Raising a lower bound a few Pauli strings at a time: 4 electrons in 4 orbitals of isodiazene with its N1–H4 bond stretched to 1.70 Å

Isodiazene (H₂N₂, SMILES [NH2+]=[N-], with its heavy atoms numbered from the left), with its N1–H4 bond stretched from 1.06 to 1.70 Å. Bond lengths in Å: N1–N2 1.19. We keep 4 electrons in 4 localized RHF/6-31G orbitals, and freeze the other 12. Filled in the mean field: 1 = σ(N1–H4), 2 = π(N1–N2). Empty: 3 = π*(N1–N2), 4 = σ*(N2–N1–H4).

Let a_p and b_p remove an up and a down electron from orbital p, and E_pq = a_p†a_q + b_p†b_q. Then H = Σ h_pq E_pq + ½ Σ (pq|rs) (E_pq E_rs − δ_qr E_ps) is defined by these rounded integrals, with h_pq = h_qp and (pq|rs) = (qp|rs) = (rs|pq). Any others are set to zero. That can drop small repulsion integrals. With that and the rounding, this H is only a model of the active space. Energies are in millihartree.
h11 = −1868, h22 = −1949, h33 = −1395, h44 = −1462, h14 = −296, h23 = −242
(11|11) = 497, (11|22) = 419, (11|33) = 354, (11|44) = 475, (22|22) = 559, (22|33) = 522, (22|44) = 411, (33|33) = 619, (33|44) = 386, (44|44) = 504
(12|12) = 16, (13|13) = 8, (14|14) = 145, (23|23) = 153, (24|24) = 13, (34|34) = 13
(11|14) = 52, (11|23) = 94, (22|14) = 128, (22|23) = 65, (33|14) = 98, (33|23) = −63, (44|14) = 17, (44|23) = 57
(12|13) = 11, (12|24) = 12, (12|34) = 10, (13|24) = 9, (13|34) = 7, (14|23) = 49, (24|34) = 7

Number the spin orbitals so that c_p = a_p and c_(p+4) = b_p. The Jordan–Wigner transformation gives each a qubit, with c_j = Z_1⋯Z_(j−1)(X_j + iY_j)/2, so that its occupation is (1 − Z_j)/2. Then H is the average of this sum and its image under the exchange of up and down, j ↔ j + 4:
−3736.25 + 456 Z1 + 408.5 Z2 − 89.5 Z3 + 23.5 Z4 − 99 Y2Y3 − 99 X2X3 + 201.5 Z1Z2 + 173 Z1Z3 + 165 Z1Z4 + 124.25 Z1Z5 + 209.5 Z1Z6 + 177 Z1Z7 + 237.5 Z1Z8 + 184.5 Z2Z3 + 199 Z2Z4 + 139.75 Z2Z6 + 261 Z2Z7 + 205.5 Z2Z8 + 186.5 Z3Z4 + 154.75 Z3Z7 + 193 Z3Z8 + 126 Z4Z8 − 41.5 Z1Y2Y3 − 41.5 Z1X2X3 − 47 Z1Y6Y7 − 47 Z1X6X7 − 58 Y1Z3Y4 − 45.5 Y1Z2Y4 − 58 X1Z3X4 − 45.5 X1Z2X4 − 32.5 Y2Y3Z6 − 32.5 X2X3Z6 − 25 Y2Y3Z4 + 31.5 Y2Y3Z7 − 28.5 Y2Y3Z8 − 25 X2X3Z4 + 31.5 X2X3Z7 − 28.5 X2X3Z8 − 45 Y1Z2Z3Y4 − 45 X1Z2Z3X4 − 20 Y1X2X3Y4 − 19.5 Y1Y2Y3Y4 + 0.5 Y1Y2X3X4 + 4 Y1Y2Y5Y6 + 8 Y1Y2X5X6 + 5 Y1Y2Y7Y8 + 5 Y1Y2X7X8 + 0.5 X1X2Y3Y4 − 19.5 X1X2X3X4 + 4 X1X2X5X6 + 5 X1X2Y7Y8 + 5 X1X2X7X8 − 20 X1Y2Y3X4 + 38.25 Y2Y3Y6Y7 + 76.5 Y2Y3X6X7 + 38.25 X2X3X6X7 + 3.25 Y3Y4Y7Y8 + 6.5 Y3Y4X7X8 + 3.25 X3X4X7X8 − 26 Y1Z2Z3Y4Z5 − 26 X1Z2Z3X4Z5 + 5.5 Y1Z2Y3Y5Y6 + 5.5 X1Z2X3Y5Y6 + 6 Y1Y2Y6Z7Y8 + 6 Y1Y2X6Z7X8 + 5.5 Y1Z2Y3X5X6 + 3.5 Y1Z2Y3Y7Y8 + 3.5 Y1Z2Y3X7X8 − 64 Y1Z2Z3Y4Z6 − 49 Y1Z2Z3Y4Z7 − 8.5 Y1Z2Z3Y4Z8 + 5.5 X1Z2X3X5X6 + 6 X1X2Y6Z7Y8 + 6 X1X2X6Z7X8 + 3.5 X1Z2X3Y7Y8 + 3.5 X1Z2X3X7X8 − 64 X1Z2Z3X4Z6 − 49 X1Z2Z3X4Z7 − 8.5 X1Z2Z3X4Z8 + 3.5 Y2Z3Y4Y7Y8 + 3.5 Y2Z3Y4X7X8 + 3.5 X2Z3X4Y7Y8 + 3.5 X2Z3X4X7X8 + 2 Y1Z2Y3Y5Z6Y7 + 4 Y1Z2Y3X5Z6X7 + 4.5 Y1Z2Y3Y6Z7Y8 + 4.5 Y1Z2Y3X6Z7X8 + 24.5 Y1Z2Z3Y4Y6Y7 + 24.5 Y1Z2Z3Y4X6X7 + 2 X1Z2X3X5Z6X7 + 4.5 X1Z2X3Y6Z7Y8 + 4.5 X1Z2X3X6Z7X8 + 24.5 X1Z2Z3X4Y6Y7 + 24.5 X1Z2Z3X4X6X7 + 3.25 Y2Z3Y4Y6Z7Y8 + 6.5 Y2Z3Y4X6Z7X8 + 3.25 X2Z3X4X6Z7X8 + 36.25 Y1Z2Z3Y4Y5Z6Z7Y8 + 72.5 Y1Z2Z3Y4X5Z6Z7X8 + 36.25 X1Z2Z3X4X5Z6Z7X8

E₀ is the lowest energy of this finite-basis H for N↑ = 2 up and N↓ = 2 down electrons. ⟨H⟩ is linear in the moments, the expectation values of Pauli strings. As H is real, we can take the state to be real. Then strings with an odd number of Y's have moment zero, and so do those that change N↑ by an odd number. We also average the state over the exchange, so that images have the same moment. Minimizing ⟨H⟩ over all values of the moments that meet a chosen set of necessary conditions is a semidefinite program, and gives a lower bound (the moment or sum-of-squares hierarchy, or bootstrap).

The conditions that we impose are:
- Box bounds: every moment is within ±1.
- The square O†O has ⟨O†O⟩ ≥ 0 for every real combination O of the operators in a chosen basis, so that their moment matrix ⟨A†B⟩ is positive semidefinite. The basis can hold 1 and any string that is quadratic in the fermions: a single Z, or X or Y on each of two qubits with Z's between them, times i if it has one Y. The matrix has two blocks: mixed, for those that change N↑ by one, and same-spin, for the others. A moment enters the program when it first appears in H or in a condition, so a larger basis can bring new unknowns. So we test a candidate on the known part of its matrix, leaving out the operators whose products with it are new moments.
- Sum rules: ⟨(2N↑ − 4)P⟩ = ⟨(2N↓ − 4)P⟩ = 0 for every operator P that the basis can hold, where 2N↑ = 4 − Z1 − Z2 − Z3 − Z4 and 2N↓ = 4 − Z5 − Z6 − Z7 − Z8.

This H is small enough to diagonalize, so we do that first. To make a trial state, we take the main kets of the exact lowest state, and optimize and round their amplitudes. This trial state, which we don't normalize, gives an upper bound. Its kets give the qubits in order, with Z = 1 on 0 and Z = −1 on 1.
ψ = 100|11001100⟩ − 17|10101010⟩ − 17|01010101⟩ − 4|10101100⟩ − 4|11001010⟩ + 4|01011010⟩ + 4|10100101⟩ + 3|00110011⟩ + 2|00111100⟩ + 2|10010110⟩ + 2|01101001⟩ + 2|11000011⟩ − |10011001⟩
Its energy is U ≈ −4989.724, and its correlation energy, counted from its first ket, is 56. By the gap we mean U minus the lower bound, and by a gain or loss a rise or fall of the lower bound. We also use E₀ to judge our progress and decide when to stop.

We start with these operators in the basis:
Block same-spin: 1
The bound is then −6642.

At each step we look for single operators or small groups that would rule out the current minimizer, and shortlist them, mainly by cheap estimates that use ψ. We try each candidate by solving again, and keep the one that raises the bound most per operator. Those that we show or work through are picked afterwards: the winner, and a sample that favours large gains and violations. Choices are made before rounding, and ties or very near ties are broken arbitrarily. Gains, losses and computed bounds follow from the rounded gaps, so a very small gain or loss shows as zero. Moments, matrix entries, weights and other diagnostics are each rounded from unrounded values, so they can disagree in the last digits, or show as zero when small. Numbers are computed in floating point unless they are called proved. Proved bounds are rounded outwards, and the windows between them come from the printed numbers, as do percentages. By the minimizer we mean the optimal moments, taken near their analytic centre if they aren't unique.

The dual solution is a certificate: it writes ⟨H⟩ as the bound plus nonnegative terms, such as weighted squares. A term's slack is its value in ψ, so the slacks add up to the gap and show where the bound, or ψ, falls short. In a tight certificate, an operator's square can therefore have a large weight only if the operator nearly annihilates ψ. A certificate's split into squares isn't unique, so squares that we quote in different places can come from different splits.

Step 1. The gap is 1652. We try 14 candidates, and show 7.
Terms with most slack, taking at most one from each block: 99(1 − ⟨Y2Y3⟩) has 105; 99(1 − ⟨X2X3⟩) has 105.
The off-diagonal moments that lower the minimizer's energy most, relative to ψ, are ⟨Y2Y3⟩ = 1 (−0.06 in ψ; coefficient −99 in ⟨H⟩, counting every term with this moment), ⟨X2X3⟩ = 1 (−0.06 in ψ; coefficient −99 in ⟨H⟩), ⟨Y1Z2Z3Y4Z6⟩ = 1 (0.00 in ψ; coefficient −64 in ⟨H⟩) and ⟨X1Z2Z3X4Z6⟩ = 1 (0.00 in ψ; coefficient −64 in ⟨H⟩).
Gains from some candidates: Y1Z2Z3Y4, Y2Y3 and X6X7 → 204; X1Z2Z3X4, Y2Y3 and X6X7 → 203; X1Z2Z3X4, X2X3 and Y6Y7 → 204; Y2Y3, Y5Z6Z7Y8 and X6X7 → 203; Y2Y3, X5Z6Z7X8 and X6X7 → 204; X2X3, Y5Z6Z7Y8 and Y6Y7 → 204; iY2Z3Z4Z5Z6X7, iX3Z4Z5Y6 and X3Z4Z5Z6X7 → 134.
A larger group can help where its members can't. So when progress is slow, we may also add many of a block's operators at once, and repeatedly drop those that the certificate needs least. Of the groups along the way that are small enough for one step (never over 14) and keep over 15% of the gain that the pruning starts with, we take the one that gains most per operator. Blocks that lack fewer than four operators are left out. A dash means that the operators added gain too little to be worth pruning, or that pruning left no such group. In blocks same-spin and mixed the pruning starts from only 40 of the missing operators.
block | missing operators | gain from all | group left by pruning | its gain | per operator
same-spin | 56 | 1634 | Z1, X1Z2Z3X4, X2X3, Z4, Z5, Y5Z6Z7Y8, Z6, Y6Y7, Z8 | 991 | 110
mixed | 64 | 1411 | X2Z3Z4Z5X6, iX2Z3Z4Z5Y6, iX2Z3Z4Z5Z6Y7, iY3Z4Z5Z6X7, Y3Z4Z5Z6Y7 | 335 | 67
We keep Z1, X1Z2Z3X4, X2X3, Z4, Z5, Y5Z6Z7Y8, Z6, Y6Y7 and Z8.

In tables, O combines the new operators, and perhaps some already in the basis, so that its square has a negative average at the minimizer.

Step 2. The gap is 661. We try 20 candidates, and show 9.
Off the diagonal, the energy is lowered most by ⟨Y1Z2Z3Y4Z6⟩ = 1 (0.00 in ψ; coefficient −64 in ⟨H⟩), ⟨X1Z3X4⟩ = 1 (0.00 in ψ; coefficient −58 in ⟨H⟩) and ⟨Y2Y3X6X7⟩ = −1 (−0.32 in ψ; coefficient 76.5 in ⟨H⟩).
The minimizer has ⟨Y1X2X3Y4⟩ = −1.00 (0.01 in ψ; coefficient −20 in ⟨H⟩), ⟨Y1Y2Y3Y4⟩ = 1 (0.01 in ψ; coefficient −19.5 in ⟨H⟩) and ⟨Z2Z3⟩ = −1. For O = Y5Z6Z7Y8 − Y6Y7 + X6X7,
⟨O†O⟩ = 3 + 2⟨Y1X2X3Y4⟩ − 2⟨Y1Y2Y3Y4⟩ + 2⟨Z2Z3⟩ = 3.00 − 2.00 − 2.00 − 2.00 = −3.00, against 1.0 in ψ.
Adding X6X7 would constrain ⟨X2X3X6X7⟩, ⟨X1Z2Z3X4X6X7⟩ and ⟨Y1Y2Y3Y4⟩, whose box-bound terms have slack 26 + 23 + 19 = 68. It gains 39.
Other candidates:
add | O | ⟨O†O⟩ | in ψ | gain
iY1Z2Z3X4, iX2Y3 | iY1Z2Z3X4 − X1Z2Z3X4 + X2X3 + iX2Y3 | −4.0 | 0.15 | 113
Z2 | Z2 + Z6 + 1 | −3.0 | 1.2 | 146
iX2Y3 | X2X3 + 0.7 iX2Y3 + 0.7 Y6Y7 | −0.82 | 0.22 | 66
Z3 | Z3 − Z6 − 1 | −3.0 | 1.2 | 146
iY5Z6Z7X8 | Y5Z6Z7Y8 − 0.7 iY5Z6Z7X8 − 0.7 Y6Y7 | −0.82 | 0.68 | 60
X5Z6Z7X8 | X2X3 + X5Z6Z7X8 + Y6Y7 | −3.0 | 2.2 | 51
iX6Y7 | Y6Y7 + 0.7 X2X3 + 0.7 iX6Y7 | −0.82 | 0.22 | 61
iY3Z4Z5Z6X7, Y3Z4Z5Z6Y7, X3Z4Z5Z6X7 | iY3Z4Z5Z6X7 − Y3Z4Z5Z6Y7 + X3Z4Z5Z6X7 | −3.0 | 1.2 | 67
We keep Z2. To see why Z2 and the constant go together, note that Z2|11001100⟩ = −|11001100⟩. So this ket of ψ is annihilated by Z2 + 1. Its square averages to 0.13 in ψ, against 1.0 for Z2 alone. The new certificate has Z2 in the square of Z2 + 0.64 Z1 + 0.6 Z4 + 1.13 + …, with weight 110.

Step 3. The gap is 515. We try 17 candidates, and show 13.
Terms with most slack: the square of X2X3 + Y6Y7 − 0.89 Z2 − 2.05 + … with weight 34 has 73; 38(1 + ⟨Y2Y3Y6Y7⟩) has 26; 38(1 + ⟨X2X3X6X7⟩) has 26.
(a) The minimizer has ⟨X1Y2Y3X4⟩ = −0.99 (0.01 in ψ; coefficient −20 in ⟨H⟩), ⟨X1X2Y3Y4⟩ = −1 (−0.06 in ψ; coefficient 0.5 in ⟨H⟩), ⟨Z2⟩ = −0.98 and ⟨Z4⟩ = 1.00. For O = X1Z2Z3X4 + iX1Z2Z3Y4 + iY2X3 − X2X3,
⟨O†O⟩ = 4 − 2⟨Z4⟩ + 2⟨X1Y2Y3X4⟩ + 2⟨X1X2Y3Y4⟩ + 2⟨Z2⟩ = 4.00 − 2.00 − 1.98 − 2.00 − 1.96 = −3.94, against 0.15 in ψ.
Adding iX1Z2Z3Y4 and iY2X3 gains 102, and separately they gain 56 and 69.
(b) For O = X2X3 − 0.7 X1Z2Z3X4 − 0.7 iY2X3,
⟨O†O⟩ = 1.98 + 1.4⟨X1Y2Y3X4⟩ + 1.4⟨Z2⟩ = 1.98 − 1.39 − 1.37 = −0.78, against 0.69 in ψ.
Adding iY2X3 gains 69.
Gains from other candidates: iX1Z2Z3Y4 → 56; Y2Y3 → 41; iX2Y3 → 67; iY5Z6Z7X8 → 56; iY5Z6Z7X8 and iX6Y7 → 102; iX5Z6Z7Y8 → 58; iX5Z6Z7Y8 and iY6X7 → 103; iY6X7 → 67; X6X7 → 41; iX6Y7 → 69; Y1Z2Z3Z4Y5, iX1Z2Z3Z4Y5 and X2Z3Z4Z5X6 → 7.
We keep iY2X3. Note that iY2X3|11001100⟩ = X2X3|11001100⟩. So this ket of ψ is annihilated by iY2X3 − X2X3. Its square averages to 0.13 in ψ, against 1.0 for iY2X3 alone. The new certificate has iY2X3 in the square of X2X3 − 0.93 iY2X3 − 0.88 Z1 − 1.33 + …, with weight 80.

Step 4. The gap is 446. We try 16 candidates, and show 8.
(a) The minimizer has ⟨X1X2X3X4⟩ = 1 (0.01 in ψ; coefficient −19.5 in ⟨H⟩), ⟨Y1Z2Z3Y4Y6Y7⟩ = −1 (−0.06 in ψ; coefficient 24.5 in ⟨H⟩) and ⟨Y1Z2Z3Y4X5Z6Z7X8⟩ = −0.93 (−0.33 in ψ; coefficient 72.5 in ⟨H⟩). For O = X1Z2Z3X4 + Y2Y3 + Y5Z6Z7Y8,
⟨O†O⟩ = 3 − 2⟨X1X2X3X4⟩ + 2⟨Y1Z2Z3Y4X5Z6Z7X8⟩ + 2⟨Y1Z2Z3Y4Y6Y7⟩ = 3.00 − 2.00 − 1.86 − 2.00 = −2.86, against 2.2 in ψ.
Adding Y2Y3 would constrain ⟨Y2Y3Y6Y7⟩, ⟨Y1Z2Z3Y4Y6Y7⟩ and ⟨X1X2X3X4⟩, whose box-bound terms have slack 26 + 23 + 19 = 68. It gains 84.
(b) The minimizer has ⟨Y1Y2X5X6⟩ = −1 (0.01 in ψ; coefficient 8 in ⟨H⟩) and ⟨Z1⟩ = −0.96. For O = X1Z2Z3Z4X5 − 0.7 iX1Z2Z3Z4Y5 − 0.7 Y2Z3Z4Z5Y6,
⟨O†O⟩ = 1.98 + 1.4⟨Z1⟩ + 1.4⟨Y1Y2X5X6⟩ = 1.98 − 1.34 − 1.40 = −0.76, against 0.67 in ψ.
Adding X1Z2Z3Z4X5, iX1Z2Z3Z4Y5 and Y2Z3Z4Z5Y6 would constrain ⟨Y1Y2X5X6⟩, whose box-bound term has slack 8. They gain 5.
Gains from other candidates: iX1Z2Z3Y4 → 33; X5Z6Z7X8 → 49; iX5Z6Z7Y8 → 35; X6X7 → 60; iX6Y7 → 7; Y1Z2Z3Z4Y5, iX1Z2Z3Z4Y5 and X2Z3Z4Z5X6 → 5.
We keep Y2Y3. Note that Y2Y3|11001100⟩ = iY2X3|11001100⟩. So this ket of ψ is annihilated by Y2Y3 − iY2X3. Its square averages to 0.13 in ψ, against 1.0 for Y2Y3 alone. The new certificate has Y2Y3 in the square of iY2X3 − 0.57 Y2Y3 − 0.32 Y6Y7 + 0.92 + …, with weight 104, and its cross terms with Y2Y3 supply all of the coefficient 38.25 of ⟨Y2Y3Y6Y7⟩ in ⟨H⟩.

Step 5. The gap is 362. We try 14 candidates, and show 8.
Off the diagonal, the energy is lowered most by ⟨Y1Z2Z3Y4X5Z6Z7X8⟩ = −1.00 (−0.33 in ψ; coefficient 72.5 in ⟨H⟩), ⟨X2X3X6X7⟩ = −1 (−0.32 in ψ; coefficient 38.25 in ⟨H⟩) and ⟨Y1Z2Z3Y4Y5Z6Z7Y8⟩ = −1 (−0.33 in ψ; coefficient 36.25 in ⟨H⟩).
The minimizer has ⟨Y1Z2Z3Y4X5Z6Z7X8⟩ = −1.00 (−0.33 in ψ; coefficient 72.5 in ⟨H⟩) and ⟨Z1⟩ = −1.00. For O = Y5Z6Z7Y8 + 0.7 X1Z2Z3X4 + 0.7 iX5Z6Z7Y8,
⟨O†O⟩ = 1.98 + 1.4⟨Y1Z2Z3Y4X5Z6Z7X8⟩ + 1.4⟨Z1⟩ = 1.98 − 1.40 − 1.40 = −0.82, against 0.21 in ψ.
Adding iX5Z6Z7Y8 would bring in the new moment ⟨X1Z2Z3Y4Y6X7⟩. It gains 46.
Other candidates:
add | O | ⟨O†O⟩ | in ψ | gain
iY1Z2Z3X4 | X1Z2Z3X4 − 0.7 iY1Z2Z3X4 + 0.7 Y5Z6Z7Y8 | −0.82 | 0.21 | 52
Y1Z2Z3Y4 | Y1Z2Z3Y4 − Y2Y3 + X2X3 | −2.9 | 1.0 | 24
iY5Z6Z7X8 | Y5Z6Z7Y8 + 0.7 X1Z2Z3X4 − 0.7 iY5Z6Z7X8 | −0.82 | 0.21 | 37
iX5Z6Z7Y8, iY6X7 | Y5Z6Z7Y8 + iX5Z6Z7Y8 + iY6X7 − 0.9 Y6Y7 | −3.6 | 0.14 | 52
iY6X7 | Y6Y7 + 0.7 X1Z2Z3X4 − 0.7 iY6X7 | −0.67 | 0.58 | 6
X6X7 | X1Z2Z3X4 + Y5Z6Z7Y8 + X6X7 | −3.0 | 2.2 | 62
iY1Z2Z3Z4Z5X6, X1Z2Z3Z4Z5X6, iX2Z3Z4Y5 | iY1Z2Z3Z4Z5X6 − 0.7 X1Z2Z3Z4Z5X6 + 0.7 iX2Z3Z4Y5 | −0.82 | 0.67 | 7
We keep X6X7. The new certificate has X6X7 in the square of iY2X3 − 0.57 Y2Y3 − 0.52 X2X3 − 0.45 X6X7 + …, with weight 82.

Step 6. The gap is 300. We try 14 candidates, and show 8.
Terms with most slack: the square of X1Z2Z3X4 + 0.7 Y5Z6Z7Y8 + 0.61 Z1 + 0.51 Z4 + … with weight 51 has 55; 36(1 + ⟨Y1Z2Z3Y4Y5Z6Z7Y8⟩) has 24; 36(1 + ⟨X1Z2Z3X4X5Z6Z7X8⟩) has 24.
(a) The minimizer has ⟨X1X2Y3Y4⟩ = −1 (−0.06 in ψ; coefficient 0.5 in ⟨H⟩), ⟨Z3⟩ = 0.90, ⟨Z4⟩ = 1.00 and ⟨X1X2X3X4⟩ = −0.40. For O = iX1Z2Z3Y4 + iY2X3 + 0.7 X1Z2Z3X4 − 0.7 Y2Y3,
⟨O†O⟩ = 2.98 + 2⟨X1X2Y3Y4⟩ − 1.4⟨Z4⟩ − 1.4⟨Z3⟩ + 0.98⟨X1X2X3X4⟩ = 2.98 − 2.00 − 1.40 − 1.26 − 0.39 = −2.07, against 0.24 in ψ.
Adding iX1Z2Z3Y4 would constrain ⟨X1X2Y3Y4⟩, whose box-bound term has slack 0. It gains 58.
(b) The minimizer has ⟨Y1Z2Z3Y4X5Z6Z7X8⟩ = −0.99 (−0.33 in ψ; coefficient 72.5 in ⟨H⟩) and ⟨Z1⟩ = −1.00. For O = X1Z2Z3X4 − 0.7 iY1Z2Z3X4 + 0.7 Y5Z6Z7Y8,
⟨O†O⟩ = 1.98 + 1.4⟨Z1⟩ + 1.4⟨Y1Z2Z3Y4X5Z6Z7X8⟩ = 1.98 − 1.40 − 1.39 = −0.81, against 0.21 in ψ.
Adding iY1Z2Z3X4 would bring in the new moment ⟨Y1X2Y3X4⟩. It gains 59.
Gains from other candidates: iY5Z6Z7X8 → 43; X5Z6Z7X8 → 10; iX5Z6Z7Y8 → 43; iY1Z2Z3Z4X5, X1Z2Z3Z4X5 and Y2Z3Z4Z5Y6 → 8; iY1Z2Z3Z4Z5X6, X2Z3Z4X5 and iX2Z3Z4Y5 → 8; iX1Z2Z3Z4Z5Y6, iY2Z3Z4X5 and Y2Z3Z4Y5 → 8.
We keep iY1Z2Z3X4. Note that iY1Z2Z3X4|11001100⟩ = X1Z2Z3X4|11001100⟩. So this ket of ψ is annihilated by iY1Z2Z3X4 − X1Z2Z3X4. Its square averages to 0.12 in ψ, against 1.0 for iY1Z2Z3X4 alone. The new certificate has iY1Z2Z3X4 in the square of X1Z2Z3X4 − 0.97 iY1Z2Z3X4 + 0.64 Z4 − 0.46 + …, with weight 80.

Step 7. The gap is 241.4. We try 13 candidates, and show 8.
Off the diagonal, the energy is lowered most by ⟨Y1Z2Z3Y4Y5Z6Z7Y8⟩ = −1 (−0.33 in ψ; coefficient 36.25 in ⟨H⟩), ⟨X1Z2Z3X4X5Z6Z7X8⟩ = −1 (−0.33 in ψ; coefficient 36.25 in ⟨H⟩), ⟨Y1X2X3Y4⟩ = 0.97 (0.01 in ψ; coefficient −20 in ⟨H⟩) and ⟨Y1Y2Y3Y4⟩ = 0.85 (0.01 in ψ; coefficient −19.5 in ⟨H⟩).
add | O | ⟨O†O⟩ | in ψ | gain
Y1Z2Z3Y4 | Y1Z2Z3Y4 − 0.6 iY1Z2Z3X4 + 0.5 Y2Y3 + 0.5 Y5Z6Z7Y8 | −1.2 | 0.36 | 42.4
iX1Z2Z3Y4 | iX1Z2Z3Y4 + 0.7 X1Z2Z3X4 + 0.7 iY2X3 | −0.81 | 0.57 | 3.1
X5Z6Z7X8 | X1Z2Z3X4 − 0.7 iY1Z2Z3X4 + 0.7 X5Z6Z7X8 | −0.78 | 0.21 | 26.6
iX5Z6Z7Y8 | Y5Z6Z7Y8 + 0.7 iX5Z6Z7Y8 + 0.7 Y6Y7 | −0.74 | 0.65 | 7.6
iY1Z2Z3Z4X5, Y1Z2Z3Z4Y5, X2Z3Z4Z5X6 | Y1Z2Z3Z4Y5 + 0.7 iY1Z2Z3Z4X5 − 0.7 X2Z3Z4Z5X6 | −0.78 | 0.67 | 6.0
iY1Z2Z3Z4X5, X1Z2Z3Z4X5, Y2Z3Z4Z5Y6 | X1Z2Z3Z4X5 − 0.7 iY1Z2Z3Z4X5 − 0.7 Y2Z3Z4Z5Y6 | −0.78 | 0.67 | 6.0
Y1Z2Z3Z4Z5Y6, iX1Z2Z3Z4Z5Y6, iY2Z3Z4X5 | iX1Z2Z3Z4Z5Y6 + 0.7 Y1Z2Z3Z4Z5Y6 + 0.7 iY2Z3Z4X5 | −0.78 | 0.67 | 6.0
iY3Z4Z5Z6Z7X8, Y3Z4Z5Z6Z7Y8, X4Z5Z6X7 | Y3Z4Z5Z6Z7Y8 − 0.7 iY3Z4Z5Z6Z7X8 − 0.7 X4Z5Z6X7 | −0.81 | 0.67 | 2.9
We keep Y1Z2Z3Y4. Note that Y1Z2Z3Y4|11001100⟩ = iY1Z2Z3X4|11001100⟩. So this ket of ψ is annihilated by Y1Z2Z3Y4 − iY1Z2Z3X4. Its square averages to 0.12 in ψ, against 1.0 for Y1Z2Z3Y4 alone. The new certificate has Y1Z2Z3Y4 in the square of iY1Z2Z3X4 − 0.71 Y1Z2Z3Y4 − 0.35 X1Z2Z3X4 − 0.32 Y5Z6Z7Y8 + …, with weight 81, and its cross terms with Y1Z2Z3Y4 supply all of the coefficient 36.25 of ⟨Y1Z2Z3Y4Y5Z6Z7Y8⟩ in ⟨H⟩.

Step 8. The gap is 199.0. We try 13 candidates, and show 9.
add | O | ⟨O†O⟩ | in ψ | gain
Y1Y2, X1X2, X5X6 | Y1Y2 + X1X2 + X5X6 | −3.0 | 1.3 | 7.2
Y1Y2, Y5Y6, X5X6 | Y1Y2 + Y5Y6 + X5X6 | −3.0 | 1.3 | 7.2
iX1Z2Z3Y4 | iX1Z2Z3Y4 + iY2X3 + 0.6 X1Z2Z3X4 − 0.6 X2X3 | −1.5 | 0.35 | 0.8
iX2Y3 | iY1Z2Z3X4 + iX2Y3 − 0.6 Y1Z2Z3Y4 + 0.6 iY2X3 | −1.5 | 0.34 | 0.6
iY5Z6Z7X8, iX6Y7 | iY5Z6Z7X8 − 0.7 Y5Z6Z7Y8 + 0.7 iX6Y7 | −0.75 | 0.57 | 1.1
X5Z6Z7X8 | X1Z2Z3X4 − 0.7 iY1Z2Z3X4 + 0.7 X5Z6Z7X8 | −0.75 | 0.21 | 25.0
iY6X7 | X1Z2Z3X4 + X6X7 − 0.9 Y1Z2Z3Y4 − 0.9 iY6X7 + 0.3 X2X3 | −0.16 | 0.020 | 0.7
iX6Y7 | X1Z2Z3X4 + Y6Y7 − 0.9 Y1Z2Z3Y4 + 0.9 iX6Y7 + 0.3 Y2Y3 | −0.16 | 0.021 | 0.7
Y1Z2Z3Z4Y5, iX1Z2Z3Z4Y5, X2Z3Z4Z5X6 | Y1Z2Z3Z4Y5 + 0.7 iX1Z2Z3Z4Y5 − 0.7 X2Z3Z4Z5X6 | −0.75 | 0.67 | 5.3
We keep X5Z6Z7X8.

Step 9. The gap is 174.0. We try 26 candidates, and show 5.
Off the diagonal, the energy is lowered most by ⟨Y1Y2X5X6⟩ = −1 (0.01 in ψ; coefficient 8 in ⟨H⟩), ⟨Y3Y4X7X8⟩ = −1 (0.01 in ψ; coefficient 6.5 in ⟨H⟩) and ⟨Y2Z3Y4X6Z7X8⟩ = −1 (−0.02 in ψ; coefficient 6.5 in ⟨H⟩).
Gains from some candidates: Y1Y2, X1X2 and Y5Y6 → 7.2; X1X2, iX1Y2 and Y5Y6 → 4.7; iX2Y3 → 0.5; Y3Y4, X3X4 and X7X8 → 6.1; iY1Z2Z3Z4Z5X6, X1Z2Z3Z4Z5X6 and iX2Z3Z4Y5 → 4.9.
We again add many operators at once and prune them. In block mixed the pruning starts from only 40 of the missing operators.
block | missing operators | gain from all | group left by pruning | its gain | per operator
same-spin | 40 | 155.8 | Y1Y2, X1X2, X1Z2X3, Y2Z3Y4, X3X4, Y5Y6, Y5Z6Y7, X5X6, X6Z7X8, Y7Y8, X7X8 | 112.3 | 10.2
mixed | 64 | 170.0 | iY1Z2Z3Z4Z5Z6Z7X8, X1Z2Z3Z4X5, X1Z2Z3Z4Z5Z6Z7X8, iX1Z2Z3Z4Z5Z6Z7Y8, iY2Z3Z4Z5X6, Y2Z3Z4Z5Y6, Y2Z3Z4Z5Z6Y7, iX2Z3Z4Z5Y6, iX2Z3Z4Z5Z6Y7, iY3Z4Z5X6, Y3Z4Z5Y6, iY3Z4Z5Z6X7, Y3Z4Z5Z6Y7 | 68.5 | 5.3
We keep Y1Y2, X1X2, X1Z2X3, Y2Z3Y4, X3X4, Y5Y6, Y5Z6Y7, X5X6, X6Z7X8, Y7Y8 and X7X8.

Step 10. The gap is 61.7. We try 28 candidates, and show 6.
Terms with most slack: the square of X6Z7X8 + 0.85 X5X6 + 0.84 Y5Y6 + 0.84 Y5Z6Y7 + … with weight 4.1 has 13; 4.5(1 + ⟨Y1Z2Y3X6Z7X8⟩) has 4.3; 4.5(1 + ⟨X1Z2X3Y6Z7Y8⟩) has 4.3.
Off the diagonal, the energy is lowered most by ⟨Y2Y3X6X7⟩ = −0.42 (−0.32 in ψ; coefficient 76.5 in ⟨H⟩), ⟨Y3Y4X7X8⟩ = −0.88 (0.01 in ψ; coefficient 6.5 in ⟨H⟩), ⟨Y2Z3Y4X6Z7X8⟩ = −0.82 (−0.02 in ψ; coefficient 6.5 in ⟨H⟩) and ⟨Y1Z2Z3Y4X5Z6Z7X8⟩ = −0.39 (−0.33 in ψ; coefficient 72.5 in ⟨H⟩).
add | O | ⟨O†O⟩ | in ψ | gain
iY1X2 | iY1X2 + 0.7 Y1Y2 − 0.7 X1X2 − 0.7 Y5Y6 + 0.5 X7X8 | −0.90 | 1.0 | 0.3
Y1Z2Y3 | Y1Z2Y3 + 0.7 X6Z7X8 + 0.6 Y5Z6Y7 + 0.5 Y7Y8 | −1.8 | 2.1 | 8.9
X2Z3X4 | X2Z3X4 + 0.7 X6Z7X8 + 0.6 Y5Z6Y7 + 0.5 Y7Y8 | −1.8 | 2.0 | 8.5
Y3Y4 | Y3Y4 + Y7Y8 + 0.7 X3X4 + 0.7 X7X8 | −3.0 | 0.55 | 13.7
iX6Z7Y8 | X6Z7X8 + 0.7 Y2Z3Y4 + 0.7 iX6Z7Y8 | −0.45 | 0.64 | 3.7
Y3Z4Z5Z6Y7, X4X5, iX4Y5 | X4X5 − 0.7 Y3Z4Z5Z6Y7 − 0.7 iX4Y5 | −0.70 | 0.67 | 2.1
We keep Y3Y4.

Step 11. The gap is 48.0. We try 28 candidates, and show 9.
add | O | ⟨O†O⟩ | in ψ | gain
iY1Z2X3 | X1Z2X3 − 0.8 iY1Z2X3 + 0.7 Y5Y6 + 0.7 X5X6 | −0.48 | 0.25 | 2.5
Y1Z2Y3 | Y1Z2Y3 + 0.7 Y5Z6Y7 + 0.7 X6Z7X8 | −1.0 | 2.0 | 5.6
Y1Z2Y3, X2Z3X4 | Y1Z2Y3 + X2Z3X4 + Y5Z6Y7 + X6Z7X8 | −4.6 | 4.1 | 7.4
iY2Z3X4, X2Z3X4, Y6Z7Y8 | X2Z3X4 − 0.6 iY2Z3X4 + 0.6 Y5Z6Y7 + 0.5 Y6Z7Y8 | −1.2 | 0.79 | 16.6
X2Z3X4, iX2Z3Y4, Y6Z7Y8 | X2Z3X4 + 0.6 iX2Z3Y4 + 0.6 Y5Z6Y7 + 0.5 Y6Z7Y8 | −1.2 | 0.78 | 16.6
iY5Z6X7 | Y5Z6Y7 − 0.8 iY5Z6X7 + 0.7 Y1Y2 + 0.7 X1X2 | −0.46 | 0.26 | 2.4
X5Z6X7 | X5Z6X7 + 0.7 X1Z2X3 + 0.7 Y2Z3Y4 | −1.0 | 2.0 | 5.6
Y6Z7Y8 | Y6Z7Y8 + 0.7 X1Z2X3 + 0.7 Y2Z3Y4 | −1.0 | 2.0 | 4.6
iY1Z2Z3Z4Z5X6, X1Z2Z3Z4Z5X6, Y3Z4Z5Z6Z7Y8 | X1Z2Z3Z4Z5X6 − 0.7 iY1Z2Z3Z4Z5X6 − 0.7 Y3Z4Z5Z6Z7Y8 | −0.70 | 0.61 | 2.6
We keep Y1Z2Y3. The new certificate has Y1Z2Y3 in the square of X6Z7X8 + 0.73 Y1Y2 + 0.73 X1X2 + 0.62 Y1Z2Y3 + …, with weight 3.6, and its cross terms with Y1Z2Y3 supply all of the coefficient 4.5 of ⟨Y1Z2Y3X6Z7X8⟩ in ⟨H⟩.

Steps 12 to 14, showing only what we keep:
step | gap | add | O | ⟨O†O⟩ | in ψ | gain
12 | 42.4 | X5Z6X7, iY6Z7X8, Y6Z7Y8 | Y6Z7Y8 + 0.9 X1Z2X3 + 0.9 Y2Z3Y4 + 0.8 X5Z6X7 − 0.4 iY6Z7X8 | −4.0 | 2.7 | 15.5
13 | 26.86 | iY5Z6X7 | X5Z6X7 + 0.7 Y1Z2Y3 − 0.7 iY5Z6X7 | −0.67 | 0.66 | 5.72
14 | 21.14 | X2Z3X4 | X6Z7X8 + 0.7 X2Z3X4 − 0.7 iY6Z7X8 | −0.68 | 0.64 | 2.87

Step 15. The gap is 18.27. We try 32 candidates, and show 5.
Off the diagonal, the energy is lowered most by ⟨Y2Y3X6X7⟩ = −0.42 (−0.32 in ψ; coefficient 76.5 in ⟨H⟩), ⟨Y1Z2Z3Y4X5Z6Z7X8⟩ = −0.40 (−0.33 in ψ; coefficient 72.5 in ⟨H⟩) and ⟨Y2Y3⟩ = −0.02 (−0.06 in ψ; coefficient −99 in ⟨H⟩).
Gains from some candidates: iY2Z3X4 and iX2Z3Y4 → 0.01; iX2Y3 → 0.00; iX5Y6 → 0.00; iX5Z6Y7 → 0.05; iX6Z7Y8 → 0.05.
We again add many operators at once and prune them. In block mixed the pruning starts from only 40 of the missing operators.
block | missing operators | gain from all | group left by pruning | its gain | per operator
same-spin | 22 | 0.11 | – | – | –
mixed | 64 | 15.11 | Y2Z3Z4Z5Z6Y7, X2Z3Z4Z5Z6X7, iX2Z3Z4Z5Z6Y7, iY3Z4Z5X6 | 4.48 | 1.12
We keep Y2Z3Z4Z5Z6Y7, X2Z3Z4Z5Z6X7, iX2Z3Z4Z5Z6Y7 and iY3Z4Z5X6.

Step 16. The gap is 13.79. We try 29 candidates, and show 4.
Terms with most slack: the square of iY2X3 − 0.56 Y2Y3 − 0.56 X2X3 + 0.94 + … with weight 81 has 4.8.
Gains from some candidates: iX1Z2Z3Y4 → 0.49; iY3X4 → 0.01; iY5X6 → 0.01; X2Z3Z4Z5X6 and iX2Z3Z4Z5Y6 → 0.65.
We again add many operators at once and prune them. In block mixed the pruning starts from only 40 of the missing operators.
block | missing operators | gain from all | group left by pruning | its gain | per operator
same-spin | 22 | 1.79 | iY5Z6Z7X8, iX5Z6Z7Y8, iX6Z7Y8 | 1.00 | 0.33
mixed | 60 | 10.63 | X2Z3Z4Z5X6, iY3Z4Z5Z6X7, Y3Z4Z5Z6Y7, iX3Z4Z5Z6Y7 | 2.23 | 0.56
We keep X2Z3Z4Z5X6, iY3Z4Z5Z6X7, Y3Z4Z5Z6Y7 and iX3Z4Z5Z6Y7.

With 42 operators added, the bound is −5001.28 and the gap is 11.56. We stop here to keep the program small.

Gains from completing one block: same-spin → 2.39; mixed → 8.40.
Putting every allowed operator into the basis would leave a gap of 1.960.

The sum-of-squares certificate for the conditions that we chose, rounded to rational numbers and verified in exact arithmetic, proves E₀ ≥ −5001.29. These are some of its main squares:
weight | operator | slack
146 | iY1Z2Z3X4 − 0.56 Y1Z2Z3Y4 − 0.54 X1Z2Z3X4 − 0.23 X5Z6Z7X8 + … | 1.6
117 | iY2X3 − 0.64 Y2Y3 − 0.44 X2X3 + 0.4 Z5 + … | 1.0
64 | Y3Z4Z5Z6Y7 − 0.54 iX3Z4Z5Z6Y7 + 0.44 iX2Z3Z4Z5Z6Y7 − 0.43 iY3Z4Z5Z6X7 + … | 0.7
23 | iY6Z7X8 + 0.57 iY5Z6X7 − 0.53 X6Z7X8 − 0.51 Y6Z7Y8 + … | 3.4
7.2 | iY5Z6X7 − 0.61 Y5Z6Y7 − 0.57 Y5Y6 − 0.56 X5X6 + … | 1.4
7.0 | X6X7 − Y6Y7 − 0.95 Y2Y3 + 0.95 X2X3 + … | 0.1

With the trial state, we have proved −5001.29 ≤ E₀ ≤ −4989.72, a window of 11.57, or 21% of ψ's correlation energy. Our earlier diagonalization gave E₀ ≈ −4990.03, so the lower bound is off by 11.26 and the upper by 0.31.